Effective mass along ∇x from the ground state's density, in a face-centred cubic lattice with space group Fd3̄m

In the infinite continuum, H = −∇² + (∇²√ρ)/√ρ has ground state √ρ, where

ρ = 1 + 0.08 C₁
C₁ = cos(3x + 3y + z) − cos(3x + 3y − z) + cos(3x − 3y + z) + cos(3x − 3y − z) + cyclic

For small k along ∇x the lowest band is φ|k|². Bound φ = m/m*, which is also a mean-field condensate's superfluid fraction at this density. “+ cyclic” adds the two images, under x → y → z → x, of all the terms before it in its sum.

Bounds are rounded outwards (lower ones down, upper ones up). Percentages come from the printed numbers.

For periodic u, the state √ρ exp(iκ(x + u)) has energy κ²J, where J = ⟨ρ|∇(x + u)|²⟩ is a mean over the cell. The best u is exact to order κ², so φ = min J. Subdividing the cell proves 0.32 ≤ ρ ≤ 1.68, so φ ≥ 0.32. By Cauchy–Schwarz, any conserved current also gives a lower bound. A uniform one gives φ ≥ 1/⟨1/ρ⟩ ≥ 0.95, and straight streamlines (Leggett) the mean of each line's harmonic mean, φ ≥ 0.95. At fixed x, ρ averages to 1, so no u(x) improves on φ ≤ 1.

Any u has a residual r = ∇·ρ∇(x + u), and correcting it would lower J by exactly ⟨r (−∇·ρ∇)⁻¹ r⟩. Replacing ρ there by its extremes puts the minimum between J − R/0.32 and J − R/1.68, where R = ⟨r (−∇²)⁻¹ r⟩. These 16 waves are needed, with −∇²f = tf:

wave | t | mean square
f₁ = cos(3x + 3y) sin z + sin(3x − 3y) cos z + sin(3x + y) cos 3z − cos(3x − y) sin 3z | 19 | 1
f₂ = sin(x + 3y) cos 3z + cos(x − 3y) sin 3z | 19 | 1/2
f₃ = cos 2x sin 2y + cos 2x sin 2z | 8 | 1/2
f₄ = sin 4x cos 4y + sin 4x cos 4z | 32 | 1/2
f₅ = cos 6x sin 2y + cos 6x sin 2z | 40 | 1/2
f₆ = cos 2x sin 6y + cos 2x sin 6z | 40 | 1/2
f₇ = sin 6x cos 2y cos 2z | 44 | 1/8
f₈ = sin 2x cos 6y cos 2z + sin 2x cos 2y cos 6z | 44 | 1/4
f₉ = cos 6x cos 4y sin 2z + cos 6x sin 2y cos 4z | 56 | 1/4
f₁₀ = sin 4x sin 6y sin 2z + sin 4x sin 2y sin 6z | 56 | 1/4
f₁₁ = cos 2x sin 6y cos 4z + cos 2x cos 4y sin 6z | 56 | 1/4
f₁₂ = sin 6x sin 4y sin 4z | 68 | 1/8
f₁₃ = cos 4x cos 6y sin 4z + cos 4x sin 4y cos 6z | 68 | 1/4
f₁₄ = cos 6x sin 6y + cos 6x sin 6z | 72 | 1/2
f₁₅ = sin 6x cos 6y cos 2z + sin 6x cos 2y cos 6z | 76 | 1/4
f₁₆ = sin 2x cos 6y cos 6z | 76 | 1/8

∇x·∇C₁ = −6 f₁ − 2 f₂. So u = 0 has r = −0.48 f₁ − 0.16 f₂ and R = 0.48²×1/19 + 0.16²×(1/2)/19 ≈ 0.01280, giving 0.960 ≤ φ ≤ 0.993. Next vary u in f₁ and f₂.

−∇·(C₁∇f₁) = −4 f₃ + 16 f₄ + 20 f₅ + 44 f₇ + 22 f₈ − 56 f₉ + 28 f₁₀ − 28 f₁₁ − 68 f₁₂ + 34 f₁₃ − 36 f₁₄ + 38 f₁₅
−∇·(C₁∇f₂) = 4 f₃ + 16 f₄ + 20 f₆ − 22 f₈ + 28 f₁₀ + 28 f₁₁ + 34 f₁₃ + 38 f₁₆

With coefficients c₁ and c₂, J = 1 + 0.96 c₁ + 0.16 c₂ + 19 c₁² + 9.5 c₂². Near its minimum, u = −0.025 f₁ − 0.008 f₂ has J ≈ 0.987203 and
r = −0.005 f₁ − 0.008 f₂ − 0.00544 f₃ + 0.04224 f₄ + 0.04 f₅ + 0.0128 f₆ + 0.088 f₇ + 0.02992 f₈ − 0.112 f₉ + 0.07392 f₁₀ − 0.03808 f₁₁ − 0.136 f₁₂ + 0.08976 f₁₃ − 0.072 f₁₄ + 0.076 f₁₅ + 0.02432 f₁₆.
Then R ≈ 0.0002883 (its largest parts being 19% from f₉, 12% from f₁₄ and 12% from f₁₂), so 0.98630 ≤ φ ≤ 0.98704. The best u has the symmetry of ∇x·∇ρ, and all such waves up to a cutoff give:

symmetrized waves in u | J ≤ | φ ≥ | φ ≤ | width/(1 − φ) | time
8 with t ≤ 19 | 0.98720 | 0.98628 | 0.98703 | 5.7% | 0.9 ms
18 with t ≤ 35 | 0.98717 | 0.98634 | 0.98702 | 5.2% | 1 ms
40 with t ≤ 59 | 0.98703 | 0.98661 | 0.98695 | 2.6% | 1 ms
89 with t ≤ 107 | 0.986890 | 0.986869 | 0.986886 | 0.13% | 3 ms
196 with t ≤ 192 | 0.98688274 | 0.98688179 | 0.98688256 | 0.0059% | 4 ms
433 with t ≤ 328 | 0.98688238 | 0.98688234 | 0.98688238 | 0.00030% | 11 ms

So 1.01329197 ≤ m*/m ≤ 1.01329203. Second order in ρ − 1 gives 1 − 0.01280, which is provably too high, by about 2.4% of 1 − φ.

Changing the modulation gives:

ρ | second order | certified φ
1 + 0.04 C₁ | 0.9968 | [0.9967, 0.9968]